Inner projections for two electrons on a sphere, with screened Coulomb repulsion

Two electrons on the surface of a sphere in ℝ³ have H = −½(∇₁² + ∇₂²) + V, with V = 3/(0.25r + r³) along the chord r, for unit radius. E is the second level of symmetry ³P°, whose states are functions of r times z₁ − z₂.

Bounds are rounded outwards (lower ones down, upper ones up). Gaps come from the printed numbers.

Write the state as f(r) times the free state with orbital momenta 0 and 1. On f, H = 1 + K + V, and means ⟨…⟩ have the weight r³ on [0, 2]. Here Krᵏ = ¼k(k + 4) rᵏ − k(k + 2) rᵏ⁻², so Kr = −3/r + (5/4)r and Kr² = −8 + 3r². Its levels are 0, 3, 8, 15, … ⟨Krᵏ⟩ = 0 and ⟨r⟩ = 8/5 give ⟨r⁻¹⟩ = 2/3, ⟨r²⟩ = 8/3, ⟨r³⟩ = 32/7, ⟨r⁴⟩ = 8, ⟨r⁵⟩ = 128/9, ⟨r⁶⟩ = 128/5 and ⟨r⁷⟩ = 512/11.

Schwarz's inequality gives V ≥ |g⟩⟨g|/⟨g²/V⟩ for any g. Choosing g = (K − ε)f makes this weaker repulsion solvable: it lifts as many of K's levels above ε as the quadratic form G = ⟨fg⟩ + ⟨g²/V⟩ has negative directions. Try f = 1 − (3/8)r², with Kf = 3 − (9/8)r² and 1/V = (0.25r + r³)/3:
⟨f²⟩ = ⟨1 − (3/4)r² + (9/64)r⁴⟩ = 1 − 2 + 9/8 = 1/8
⟨(0.25r + r³)f²⟩ = ⟨(1/4)r + (13/16)r³ − (183/256)r⁵ + (9/64)r⁷⟩ = 2/5 + 26/7 − 61/6 + 72/11 = 1139/2310.
So G = (1139/6930)(ε − 3)² − (1/8)(ε − 3), negative from 3.000 to 3.761. Hence E − 1 ≥ 3.760.

At ε = 4.64, one of two levels must be lifted:
f = 1 − 5.23r + 2.71r²
g = 15.69/r − 26.32 + 17.7297r − 4.4444r²
⟨fg⟩ ≈ −1.05108
⟨g²/V⟩ ≈ 1.05077.
G ≈ −0.00031 < 0, so E − 1 ≥ 4.64. Bazley's projection on 2, 3, 4, 8 and 16 of K's eigenfunctions gives 4.085, 4.579, 4.699, 4.7432 and 4.744401.

Building f from the first n of 1, r, r², …, with Rayleigh–Ritz in the same, encloses E − 1. Gaps are relative to V's shift of this level, about 1.74.
n | lower | upper | gap | time
3 | 4.64 | 4.78 | 8.0% | 20 ms
4 | 4.7416 | 4.7452 | 0.21% | 10 ms
6 | 4.744432 | 4.744474 | 0.0024% | 30 ms
8 | 4.7444684 | 4.7444710 | 0.00015% | 50 ms
12 | 4.7444706469 | 4.7444706490 | 1.2×10⁻⁷% | 90 ms
So 5.7444706469 ≤ E ≤ 5.7444706490.